Bounds on ground-state correlations in the ionic Hubbard model on the Tasaki square lattice at n = 4/3

Spin-½ electrons move on an infinite two-dimensional lattice with sites A, B and C in each cell. Each cell's bonds, with the far end's cell offset in brackets, are of two types:
  α (base): A–A(1,0), A–A(0,1), with t = 1
  β (teeth): A–B, A–C, B–A(1,0), C–A(0,1), with t = 1.4
Coordination numbers are 8 for A, and 2 for B and C.

  H = −Σ_bonds t T_ij + Σ_sites [U d_i + ε n_i],

with T_ij = Σ_σ (c†_iσ c_jσ + h.c.), n_i = n_i↑ + n_i↓ and d_i = n_i↑ n_i↓. Here U = 10; ε = 3 on A; ε = −3 on B and C. There are n = 4/3 electrons per site, or 4 per cell, and e is the ground-state energy per site. What can be proved about ⟨n(B00)⟩ and ⟨d(A00)⟩ and about other local means, in any ground state averaged over the translations and point symmetries of H? Sites are named by position, so B10 is site B of cell (1,0).

Bounds and proved ranges are rounded outwards (lower ends down, upper ends up), and a tiny safety margin can shift even round values. Percentages and ratios come from the printed numbers.

Averaging also over spin rotations changes none of the means bounded here. The state's expectation values (moments) have the given density, and obey four more kinds of constraint. Minimizing and maximizing a mean over all symmetric moments that do so is a semidefinite program, whose dual certifies the range.

Positivity: ⟨O†O⟩ ≥ 0 for every O on one bond, and for all linear combinations of the following. Operators are taken from windows: those of radius 0 to 2, counted in bonds, around the sites A00 B00 C00 A01 hold 4, 15 and 41 sites. The largest supplies c_i; b_i. That of radius 0 supplies S_i; {n_i, n_i²}; c_i c_i; c†_i c_j; c_i c_j; ñ_i c_j; S_i c_j; c†_i c_j c_j; S_i S_j. Here a pair i, j is a bond; ñ_i = n_i − 1; b_iσ = (2n_i,−σ − 1)c_iσ; S is the spin. Adjoints and all spin components are included. Positivity is also imposed for all O on the sites A00 B00 A10. These involve 816 moments and give e ≥ 0.145.

Energy: a ground state lies below every trial state. Uncorrelated sites, filled at random so as to minimize just the on-site terms, have energy 4/3. A Hartree–Fock state with no appreciable local spins and about equal densities on equivalent sites gives e ≤ 0.469. Separate strips holding 5/6 of the bonds, in matrix-product states of bond dimension 120, give e ≤ 0.314. So the moments' energy is held below 0.314.

Stationarity: ⟨[H, O]⟩ = 0 for every number-conserving O. A search among O of low degree gave 40 independent equations with no new moments, raising the bound to 0.151. Of four simple examples, the two most violated without stationarity follow. We write P_ij = c†_i↑ c†_i↓ c_j↓ c_j↑ + h.c., X_ij = Σ_σ (c†_iσ c_jσ + h.c.) n_i,−σ, Y_ij = Σ_σ (c†_iσ c_jσ + h.c.)(n_i,−σ − n_j,−σ)², S_ij = ½ c†_i σ c_j + h.c. (σ being the Pauli matrices) and R_kij = c†_k↑ c†_k↓ (c_i↓ c_j↑ + c_j↓ c_i↑) + h.c.
O = Σ_σ c†_iσ c_jσ − h.c., with i = B10, j = A10, gives after merging equivalent terms
  −2.8⟨n(A10)⟩ + 2.8⟨n(B10)⟩ − 5⟨T(A10,B10)⟩ − 10⟨X(A10,B10)⟩ + 10⟨X(B10,A10)⟩ + 2.8⟨T(B10,C10)⟩ − 1.4⟨T(A10,A20)⟩ + 2⟨T(B10,A11)⟩ + ⟨T(A00,B10)⟩ + 1.4⟨T(B00,B10)⟩ = 0.
Without stationarity, the moments found at the lowest and highest ⟨n(B00)⟩ make it −3.08 and 2.97.
O = Σ_σ n_i,−σ c†_iσ c_jσ − h.c., with i = B10, j = A10, gives after merging equivalent terms
  5.6⟨d(B10)⟩ − 1.4⟨n(A10) n(B10)⟩ + 5.6⟨S(A10)·S(B10)⟩ + 2.8⟨P(A10,B10)⟩ − 5⟨X(A10,B10)⟩ + 5⟨Y(A10,B10)⟩ + 2.8⟨X(B10,C10)⟩ + 2⟨X(B10,A11)⟩ + ⟨X(B10,A00)⟩ + 1.4⟨X(B00,B10)⟩ − 0.7⟨n(B10) T(A10,A20)⟩ + 2.8⟨S(B10)·S(A10,A20)⟩ + 1.4⟨R(B10,A10,A20)⟩ = 0.
Without stationarity, the moments found at the lowest and highest ⟨n(B00)⟩ make it −2.68 and 2.80.

Stability: the state is a ground state of H − μN for some chemical potential μ, so ⟨O†[H − μN, O]⟩ ≥ 0. This is imposed for linear combinations of one-site operators from the window of radius 0. Since μ is unknown, they have to conserve N. For Hermitian O it is the sum rule ⟨[O, [H, O]]⟩ ≥ 0:
  O = d(B00) gives 2.8⟨X(B00,A00)⟩ ≥ 0;
  O = n(B00) gives 2.8⟨T(A00,B00)⟩ ≥ 0.

The table has the proved ranges as constraints are added, and then as some are weakened again.
constraints | ⟨n(B00)⟩ | ⟨d(A00)⟩ | seconds
single bonds and energy | 1.199 to 1.877 | 0.000 to 0.641 | <0.1
positivity and energy | 1.440 to 1.699 | 0.009 to 0.233 | 5
+ stationarity | 1.509 to 1.630 | 0.044 to 0.167 | 5
+ stability | 1.509 to 1.630 | 0.044 to 0.167 | 4
all four, with the mean-field ceiling 0.469 | 1.475 to 1.650 | 0.027 to 0.221 | 4
no energy ceiling | 0.999 to 1.779 | 0.000 to 1.000 | 4
no energy ceiling and no stability | 0.999 to 1.855 | 0.000 to 1.000 | 4
For ⟨n(B00)⟩, stationarity narrows the range by 53%. With no ceiling it is 6.4 times as wide, and there stability cuts 8.9% of the range. For ⟨d(A00)⟩, stationarity narrows the range by 45%. With no ceiling it is 8.1 times as wide.

With all constraints, the proved ranges are these, beside uncertified values.
mean | bonds apart | proved range | best trial state | mean field
⟨n(B00)⟩ | 0 | 1.509 to 1.630 | 1.575 | 1.639
⟨n(A00)⟩ | 0 | 0.741 to 0.982 | 0.850 | 0.722
⟨d(A00)⟩ | 0 | 0.044 to 0.167 | 0.080 | 0.130
⟨d(B00)⟩ | 0 | 0.512 to 0.642 | 0.582 | 0.672
⟨T(A00,B00)⟩ | 1 | 0.580 to 0.863 | 0.736 | 0.885
⟨T(A00,A01)⟩ | 1 | −0.019 to 0.564 | 0.242 | 0.351
⟨T(B00,A01)⟩ | 2 | −0.260 to 0.120 | −0.057 | −0.070
⟨T(B00,C00)⟩ | 2 | −0.493 to 0.122 | −0.301 | −0.356
⟨S(A00)·S(A01)⟩ | 1 | −0.328 to 0.146 | −0.013 | −0.012
⟨S(A00)·S(B00)⟩ | 1 | −0.201 to 0.000 | −0.120 | −0.073
⟨S(B00)·S(A01)⟩ | 2 | −0.391 to 0.250 | 0.001 | −0.0005
⟨S(B00)·S(C00)⟩ | 2 | −0.270 to 0.250 | −0.014 | −0.012
⟨n(A00) n(B00)⟩ | 1 | 1.134 to 1.437 | 1.282 | 1.086
⟨n(A00) n(A01)⟩ | 1 | 0.447 to 1.022 | 0.715 | 0.506
⟨n(B00) n(C00)⟩ | 2 | 2.138 to 2.781 | 2.461 | 2.670
⟨P(A00,A01)⟩ | 1 | −0.123 to 0.136 | 0.006 | 0.015

The sign of the spin correlation is left open for ⟨S(A00)·S(A01)⟩, ⟨S(A00)·S(B00)⟩, ⟨S(B00)·S(A01)⟩ and ⟨S(B00)·S(C00)⟩. The ranges prove, for instance, ⟨n(B00)⟩ > ⟨n(A00)⟩, ⟨d(B00)⟩ > ⟨d(A00)⟩ and ⟨n(A00) n(B00)⟩ > ⟨n(A00) n(A01)⟩. They exclude the mean-field value of ⟨n(B00)⟩, ⟨n(A00)⟩, ⟨d(B00)⟩, ⟨T(A00,B00)⟩ and ⟨n(A00) n(B00)⟩. The energy itself is known to 16% of the 1.019 gained over the uncorrelated sites: 0.151 ≤ e ≤ 0.314.